Necessary and sufficient conditions for the short-range Ewald potential to bind in two dimensions

In the continuum in two dimensions, H = −∇² − g v(r) (ħ = 1, mass ½), with v(r) = erfc(r)/r. For angular momenta m = 1, 2, 3, 4, 6, 7 and 15, bound the coupling at which the first bound state appears.

Bounds and their coefficients are rounded outwards (lower bounds down, sufficient couplings up). The table of lower bounds and the errors come from the printed numbers.

With t = ln r and λ = m, a sector binds exactly when some w(t), which stands for the radial function, has ∫(w′² + λ²w²) dt < g∫q w² dt, where q = r²v. Hölder's inequality and the sharp Sobolev inequality on the line then require g^p I(p) ≥ C(2λ)^(2p−1), with I(p) = ∫q^p dt and C = p^p Γ(p)²/((p − 1)^(p−1) Γ(2p)) (Glaser–Martin–Grosse–Thirring). p = 1 is Bargmann's condition.

I(1) = ∫ erfc(r) dr ≈ 0.564190, so g ≥ 3.5449λ
I(5/4) = ∫ r^(1/4) (erfc(r))^(5/4) dr ≈ 0.346020, so g ≥ 6.0267λ^(6/5)
I(3/2) = ∫ √r (erfc(r))^(3/2) dr ≈ 0.217996, so g ≥ 7.0504λ^(4/3)
I(2) = ∫ r erfc²(r) dr ≈ 0.0908451, so g ≥ 7.6621λ^(3/2)
I(3) = ∫ r² erfc³(r) dr ≈ 0.0174867, so g ≥ 7.4394λ^(5/3)
I(4) = ∫ r³ erfc⁴(r) dr ≈ 0.00360401, so g ≥ 7.0031λ^(7/4)
I(6) = ∫ r⁵ erfc⁶(r) dr ≈ 0.000168302, so g ≥ 6.3496λ^(11/6)
p → ∞ is Hardy's bound. q peaks at r ≈ 0.532, where dq/dr = erfc(r) − 2r e^(−r²)/√π vanishes, and q ≤ 256/1065 gives g ≥ 4.1601λ².

The resulting lower bounds on g are:
m | p = 1 | 5/4 | 3/2 | 2 | 3 | 4 | 6 | ∞
1 | 3.54 | 6.02 | 7.05 | 7.66 | 7.43 | 7.00 | 6.34 | 4.16
2 | 7.08 | 13.8 | 17.7 | 21.6 | 23.61 | 23.55 | 22.6 | 16.6
3 | 10.6 | 22.5 | 30.5 | 39.8 | 46.4 | 47.89 | 47.58 | 37.4
4 | 14.1 | 31.8 | 44.7 | 61.2 | 74.9 | 79.2 | 80.63 | 66.5
6 | 21.2 | 51.7 | 76.8 | 112 | 147 | 161 | 169.5 | 149
7 | 24.8 | 62.2 | 94.4 | 141 | 190 | 210 | 224.9 | 203
15 | 53.1 | 155 | 260 | 445 | 678 | 800 | 909 | 936

Any trial w gives a sufficient coupling, the left side's integral over the right's. Calogero's has a kink at r = R, and the Sobolev optimizers are smooth.
m = 1: min(r/R, R/r) with R = 0.46 gives 2/0.19290, or 10.37. sech(ln(r/0.42)) gives (8/3)/0.340866, or 7.824.
m = 2: min(r/R, R/r)² with R = 0.5 gives 4/0.11133, or 36.0. sech²(ln(r/0.45)) gives (32/5)/0.267199, or 23.953.
m = 3: min(r/R, R/r)³ with R = 0.52 gives 6/0.077188, or 77.8. sech³(ln(r/0.47)) gives (384/35)/0.226847, or 48.37.
m = 4: min(r/R, R/r)⁴ with R = 0.52 gives 8/0.058809, or 136.1. sech⁵(4 ln(r/0.48)/5) gives (4096/231)/0.218802, or 81.04.
m = 6: min(r/R, R/r)⁶ with R = 0.52 gives 12/0.039668, or 303. sech⁸(3 ln(r/0.49)/4) gives (393216/12155)/0.188650, or 171.49.
m = 7: min(r/R, R/r)⁷ with R = 0.52 gives 14/0.034087, or 411. sech⁸(7 ln(r/0.5)/8) gives (458752/12155)/0.164880, or 228.91.
m = 15: min(r/R, R/r)¹⁵ with R = 0.53 gives 30/0.0159996, or 1876. sech⁸(15 ln(r/0.52)/8) gives (196608/2431)/0.0805118, or 1005.

A validated node count gives the true thresholds, and relative errors are measured from the middle of its interval. The table has them for the better upper bound and for the best finite p above. Its last columns share out the latter's loss, unless that is negligible, between the two inequalities, in the true state (uncertified).
m | between | upper bound's error | p | its error | Hölder's share | Sobolev's
1 | 7.7856 and 7.7857 | 0.49% | 2 | 1.6% | 77% | 23%
2 | 23.8624 and 23.8625 | 0.38% | 3 | 1.1% | 73% | 27%
3 | 48.225 and 48.226 | 0.30% | 4 | 0.70% | 70% | 30%
4 | 80.891 and 80.892 | 0.18% | 6 | 0.32% | 67% | 33%
6 | 171.165 and 171.166 | 0.19% | 6 | 0.97% | 59% | 41%
7 | 228.777 and 228.778 | 0.058% | 6 | 1.7% | 56% | 44%
15 | 989.1 and 989.2 | 1.6% | 6 | 8.1% | 54% | 46%